Band minimum with Rashba spin–orbit coupling and a Zeeman term, in a rectangular lattice with plane group p2mg

A spin-½ particle in the infinite plane has H = p² + 0.8 p₁σy − 0.8 p₂σx + 0.2 σz + V, where p₁ and p₂ are the components of −i∇ along ∇x and across it (on the side of ∇y), and

V = −0.6 C₁ + 0.3 C₂
C₁ = sin x sin y
C₂ = sin x sin 2y

The coordinates are the phases bᵢ·r of the cell's reciprocal basis, so ∇² = ∂x² + 0.75∂y², with energies in units of ħ²b₁²/2m. Reciprocal vectors G = (h, j) have integer entries, and |G|² = h² + 0.75j². Bound its least energy E₁ over all Bloch vectors.

Bounds are rounded outwards (lower ones down, upper ones up), and squared distances are rounded up. Percentages come from the printed numbers.

Term by term V ≥ −(0.6×1 + 0.3×1) = −0.9, and subdividing the cell proves V ≥ v = −0.78. First bound E₀, the least energy of p² + V, whose eigenfunction is positive and so fully symmetric.

function | t = p² | mean square
f₁ = 1 | 0 | 1
f₂ = cos y | 0.75 | 1/2
f₃ = sin x sin y | 1.75 | 1/4
f₄ = cos 2y | 3 | 1/2
f₅ = cos 2x | 4 | 1/2
f₆ = sin x sin 2y | 4 | 1/4
f₇ = cos 2x cos y | 4.75 | 1/4
f₈ = cos 3y | 6.75 | 1/2
f₉ = cos 2x cos 2y | 7 | 1/4
f₁₀ = cos 2x cos 3y | 10.75 | 1/4

C₁f₁ = f₃
C₂f₁ = f₆
Vf₁ = −0.6 f₃ + 0.3 f₆
C₁f₃ = (1/4) f₁ − (1/4) f₄ − (1/4) f₅ + (1/4) f₉
C₂f₃ = (1/4) f₂ − (1/4) f₇ − (1/4) f₈ + (1/4) f₁₀
Vf₃ = −0.15 f₁ + 0.075 f₂ + 0.15 f₄ + 0.15 f₅ − 0.075 f₇ − 0.075 f₈ − 0.15 f₉ + 0.075 f₁₀

Orthogonal to f₁ and f₃, p² + V ≥ t + v ≥ 0.75 − 0.78 = −0.03. So E = −0.068 is a lower bound if the Schur complement of p² + V − E on f₁ and f₃ is nonnegative. Each other function lowers that by at most the product of its couplings over t + v − E, which leaves [[a, b], [b, c]], with
a = 0.068 − 0.0225/3.288 ≥ 0.0611
c = 0.4545 − 0.0028125/0.038 − 0.01125/2.288 − 0.01125/3.288 − (9/6400)/4.038 − 0.0028125/6.038 − 0.005625/6.288 − (9/6400)/10.038 ≥ 0.3702
b = −0.15
As a > 0 and ac ≥ b², E₀ ≥ −0.068. From above, f₁ + u f₃ has energy (−0.3 u + 0.4375 u²)/(1 + 0.25 u²), and u = 0.33 gives E₀ ≤ −0.049. More functions give −0.0573 ≤ E₀ ≤ −0.0572.

Without V the least energy is min [p² − √(0.64 p² + 0.04)] = −0.2225, so E₁ ≥ −1.003. Multiplying the minimizing spinor plane wave by that eigenfunction gives E₁ ≤ E₀ − 0.2225 ≤ −0.279. Completing squares, H = (p₁ + 0.4σy)² + (p₂ − 0.4σx)² − 0.32 + 0.2σz + V. A gauge field, even a matrix one, can't bring the kinetic energy below that of the spinor's modulus, so this diamagnetic inequality gives E₁ ≥ E₀ − 0.32 − 0.2 ≥ −0.578. Or give a share s of p² to the spin terms and the rest to V, and add the two parts' least energies. These rows include the best of s = 0.1, 0.2, …, 0.9:

s | spin part ≥ | lattice part ≥ | E₁ ≥
0.4 | −0.425 | −0.096 | −0.521
0.6 | −0.305 | −0.143 | −0.448
0.8 | −0.250 | −0.257 | −0.507

V's symmetries, with the spin turned to match and time reversed for each reflection, leave 1/4 of the zone, a quadrilateral with corners Γ = (0, 0), Y = (0, 1/2), X = (1/2, 0) and S = (1/2, 1/2). Keep 82 spinor waves, and use H ≥ p² − 0.8 |p| − 0.98 on the rest, with |p| ≥ |G| − max |k|, in a Schur complement at energy 0.5, to get a lower matrix. Cut the domain into cells, and let μ be the lower matrix's least eigenvalue at k, which is at most the lowest band there. For any point c, μ − |k − c|² is concave in k, so its least value at the corners bounds the whole cell. With rounded entries, eight triangles give E₁ ≥ −0.328:

corners | μ there | c | squared distance to c | least difference
Γ, (0, 1/4), (1/4, 1/4) | −0.280, −0.295, −0.298 | (0.13, 0.16) | 0.037, 0.023, 0.021 | −0.319
Γ, (1/4, 0), (1/4, 1/4) | −0.280, −0.297, −0.298 | (0.16, 0.13) | 0.039, 0.021, 0.019 | −0.319
(0, 1/4), Y, (1/4, 1/4) | −0.295, −0.300, −0.298 | (0.12, 0.38) | 0.028, 0.026, 0.030 | −0.328
(1/8, 3/8), Y, (1/4, 1/2) | −0.300, −0.300, −0.287 | (0.1, 0.49) | 0.011, 0.011, 0.023 | −0.311
(1/4, 0), X, (1/4, 1/4) | −0.297, −0.281, −0.298 | (0.34, 0.13) | 0.021, 0.039, 0.019 | −0.320
(1/4, 1/4), (1/8, 3/8), (1/4, 1/2) | −0.298, −0.300, −0.287 | (0.2, 0.35) | 0.010, 0.007, 0.020 | −0.308
(1/4, 1/4), (1/4, 1/2), S | −0.298, −0.287, −0.249 | (0.3, 0.35) | 0.010, 0.020, 0.057 | −0.308
(1/4, 1/4), X, S | −0.298, −0.281, −0.249 | (0.4, 0.21) | 0.024, 0.044, 0.074 | −0.325

Ritz's value at (0, 25/64), found by the bisection below, gives E₁ ≤ −0.300388. The slack is the distance to the best upper bound, as a share of E₀ − E₁ ≈ 0.243. Now bisect the worst cell repeatedly, each half keeping its parent's bound if that is better. Here the corner values and distances aren't rounded.

method | E₁ ≥ | slack | time
diamagnetic | −0.578 | 114% | –
sharing, s = 0.6 | −0.448 | 61% | –
two triangles | −0.377 | 32% | 12 ms
eight triangles | −0.326 | 11% | 73 ms
30 triangles | −0.3046 | 1.7% | 0.3 s
120 triangles | −0.300426 | 0.016% | 1.2 s

So −0.300426 ≤ E₁ ≤ −0.300388. At Γ the band is at least −0.280, so the minimum isn't there. The spin terms gain between 1.09 and 1.10 times what they do without V. At other couplings:

spin–orbit terms times | E₀ − E₁ | without V | a near-best k
0.5 | [0.204, 0.205] | 0.200 | (0, 0)
1 | [0.243, 0.244] | 0.223 | (0, 0.39)
1.5 | [0.452, 0.454] | 0.388 | (0.33, 0)